Bottom of the lowest band, from local energies, in a face-centred cubic lattice with space group F23

A particle in the infinite continuum has H = −∇² + V, where

V = −0.8 C₁ − 0.8 C₂ − 0.3 C₃ + 0.2 C₄
C₁ = cos x cos y cos z
C₂ = sin x sin y sin z
C₃ = cos 2x + cos 2y + cos 2z
C₄ = cos(4x + 2z) + cos(4x − 2z) + cyclic

Lengths are in units of a/2π and energies of (2πħ/a)²/2m, for a cube of side a. Reciprocal vectors G = (h, j, l) have integer entries that are all even or all odd, and |G|² = h² + j² + l². Bound the least energy E₀, which is measured from V's mean. “+ cyclic” adds the two images, under x → y → z → x, of all the terms before it in its sum.

Bounds are rounded outwards (lower ones down, upper ones up). Percentages come from the printed numbers.

Term by term V ≥ −(0.8×1 + 0.8×1 + 0.3×3 + 0.2×6) = −3.7, and subdividing the cell proves V ≥ v = −1.39. To improve on E₀ ≥ −1.39, write H = (∇ + ∇S)†·(∇ + ∇S) + ε, with S real and periodic. Here ε = V + ∇²S − |∇S|² is the local energy of exp(−S). The first term is nonnegative and annihilates exp(−S), so min ε ≤ E₀ ≤ max ε (Barta).

Build S from C₁, C₂, C₃ and C₄. Each symmetrized wave C below has −∇²C = tC, so its coefficient in ∇Cᵢ·∇Cⱼ is that in CᵢCⱼ times (tᵢ + tⱼ − t)/2.

wave | t | size at most
C₁ | 3 | 1
C₂ | 3 | 1
C₃ | 4 | 3
C₄ | 20 | 6
C₅ = cos(2x + 2y) + cos(2x − 2y) + cyclic | 8 | 6
C₆ = cos 3x cos y cos z + cyclic | 11 | 3
C₇ = sin 3x sin y sin z + cyclic | 11 | 3
C₈ = cos 2x cos 2y cos 2z | 12 | 1
C₉ = sin 2x sin 2y sin 2z | 12 | 1
C₁₀ = cos 4x + cos 4y + cos 4z | 16 | 3
C₁₁ = cos 3x cos 3y cos z + cyclic | 19 | 3
C₁₂ = sin 3x sin 3y sin z + cyclic | 19 | 3
C₁₃ = cos 4x cos 2y cos 2z + cyclic | 24 | 3
C₁₄ = cos 5x cos y cos z + cyclic | 27 | 3
C₁₅ = sin 5x sin y sin z + cyclic | 27 | 3
C₁₆ = cos(4x + 4y) + cos(4x − 4y) + cyclic | 32 | 6
C₁₇ = cos 5x cos y cos 3z + cyclic | 35 | 3
C₁₈ = sin 5x sin y sin 3z + cyclic | 35 | 3
C₁₉ = cos(6x + 2z) + cos(6x − 2z) + cyclic | 40 | 6
C₂₀ = cos 6x cos 4y cos 2z + cyclic | 56 | 3
C₂₁ = cos 8x + cos 8y + cos 8z | 64 | 3
C₂₂ = cos(8x + 4z) + cos(8x − 4z) + cyclic | 80 | 6

C₁² = 1/8 + (1/8) C₃ + (1/16) C₅ + (1/8) C₈, so |∇C₁|² = 3/8 + (1/8) C₃ − (1/16) C₅ − (3/8) C₈
C₁C₂ = (1/8) C₉, so ∇C₁·∇C₂ = −(3/8) C₉
C₁C₃ = (3/2) C₁ + (1/2) C₆, so ∇C₁·∇C₃ = 3 C₁ − C₆
C₁C₄ = (1/2) C₆ + (1/2) C₁₁ + (1/2) C₁₄ + (1/2) C₁₇, so ∇C₁·∇C₄ = 3 C₆ + C₁₁ − C₁₄ − 3 C₁₇
C₂² = 1/8 − (1/8) C₃ + (1/16) C₅ − (1/8) C₈, so |∇C₂|² = 3/8 − (1/8) C₃ − (1/16) C₅ + (3/8) C₈
C₂C₃ = −(3/2) C₂ + (1/2) C₇, so ∇C₂·∇C₃ = −3 C₂ − C₇
C₂C₄ = (1/2) C₇ − (1/2) C₁₂ − (1/2) C₁₅ + (1/2) C₁₈, so ∇C₂·∇C₄ = 3 C₇ − C₁₂ + C₁₅ − 3 C₁₈
C₃² = 3/2 + C₅ + (1/2) C₁₀, so |∇C₃|² = 6 − 2 C₁₀
C₃C₄ = (1/2) C₅ + C₁₀ + 2 C₁₃ + (1/2) C₁₆ + (1/2) C₁₉, so ∇C₃·∇C₄ = 4 C₅ + 4 C₁₀ − 2 C₁₆ − 4 C₁₉
C₄² = 3 + C₁₀ + 4 C₁₃ + 4 C₂₀ + C₂₁ + (1/2) C₂₂, so |∇C₄|² = 60 + 12 C₁₀ + 32 C₁₃ − 32 C₂₀ − 12 C₂₁ − 10 C₂₂

For S = s₁C₁ + s₂C₂ + s₃C₃ + s₄C₄, ε has mean −0.375 s₁² − 0.375 s₂² − 6 s₃² − 60 s₄², and its terms include C₁ times −0.8 − 3 s₁ − 6 s₁s₃, C₂ times −0.8 − 3 s₂ + 6 s₂s₃, C₃ times −0.3 − 4 s₃ − 0.125 s₁² + 0.125 s₂² and C₄ times 0.2 − 20 s₄.

The coefficients −4/15, −4/15, −0.075 and 0.01 would make ∇²S cancel V. Tuned for a term-by-term estimate, S = −0.31 C₁ − 0.23 C₂ − 0.076 C₃ + 0.01 C₄ gives
ε = −0.096531 − 0.01136 C₁ − 0.00512 C₂ − 0.0014 C₃ + 0.0153925 C₅ + 0.06572 C₆ + 0.04876 C₇ + 0.0162 C₈ + 0.053475 C₉ + 0.016432 C₁₀ + 0.0062 C₁₁ − 0.0046 C₁₂ − 0.0032 C₁₃ − 0.0062 C₁₄ + 0.0046 C₁₅ − 0.00304 C₁₆ − 0.0186 C₁₇ − 0.0138 C₁₈ − 0.00608 C₁₉ + 0.0032 C₂₀ + 0.0012 C₂₁ + 0.001 C₂₂.
The waves add up to at most 0.82097 in size, so E₀ ≥ −0.9176.

Tuned for the true minimum, S = −0.3 C₁ − 0.17 C₂ − 0.066 C₃ + 0.01 C₄ gives
ε = −0.0767235 − 0.0188 C₁ − 0.22268 C₂ − 0.0436375 C₃ + 0.01271125 C₅ + 0.0576 C₆ + 0.03264 C₇ + 0.0229125 C₈ + 0.03825 C₉ + 0.012792 C₁₀ + 0.006 C₁₁ − 0.0034 C₁₂ − 0.0032 C₁₃ − 0.006 C₁₄ + 0.0034 C₁₅ − 0.00264 C₁₆ − 0.018 C₁₇ − 0.0102 C₁₈ − 0.00528 C₁₉ + 0.0032 C₂₀ + 0.0012 C₂₁ + 0.001 C₂₂.
At (0, 0, π), ε ≈ −0.2080, and subdivision proves −0.2230 ≤ ε ≤ 0.399 everywhere.

Since min ε is concave in S, it can be maximized numerically, and then proved by subdivision. The listed waves join S in order of their terms' sizes in the last ε above. The shortfall is measured from the upper end of −0.0950286 ≤ E₀ ≤ −0.0950285, which Ritz's method and a Schur complement give in 477 fully symmetric functions (the ground state is positive, so it has that symmetry).

waves in S | rounded coefficients of C₁, C₂, C₃, C₄ | E₀ ≥ | relative shortfall | time
C₁, C₂, C₃ and C₄ | −0.30, −0.17, −0.066, 0.010 | −0.2151 | 126% | 1.5 s
+ C₆, C₇ | −0.28, −0.18, −0.068, 0.010 | −0.1831 | 93% | 1.6 s
+ C₅, C₁₀, C₁₇ | −0.29, −0.22, −0.075, 0.010 | −0.1530 | 61% | 3.1 s
+ C₈, C₉, C₁₁, C₁₈, C₁₉ | −0.31, −0.23, −0.074, 0.010 | −0.1193 | 26% | 0.9 s
+ C₁₂, C₁₃, C₁₄, C₁₅, C₁₆, C₂₀, C₂₁, C₂₂ | −0.31, −0.23, −0.074, 0.010 | −0.1023 | 7.7% | 1.2 s

Second-order perturbation theory gives −0.8²×(1/8)/3 − 0.8²×(1/8)/3 − 0.3²×(3/2)/4 − 0.2²×3/20 ≈ −0.093083, which is provably too high, by about 2.0% of |E₀|.

Scale V by λ, and compare the first row's bound and relative shortfall with those of the Schur complement on the 14 functions of least t, which lowers λV among the rest to a floor proved afresh for each λ. Barta's bounds use the unrounded coefficients.

λ | E₀ at most | floor of λV | rounded coefficients in S | Barta | Schur
1 | −0.0950285 | −1.39 | −0.30, −0.17, −0.066, 0.010 | −0.2151 (126%) | −0.0950319 (0.0036%)
4 | −1.6367 | −5.56 | −0.69, −0.39, −0.17, 0.035 | −2.55 (56%) | −1.6393 (0.16%)
16 | −13.71 | −22.3 | −1.1, −0.98, −0.36, 0.11 | −15.2 (11%) | −14.00 (2.1%)

The Schur bound is the higher at each of these depths.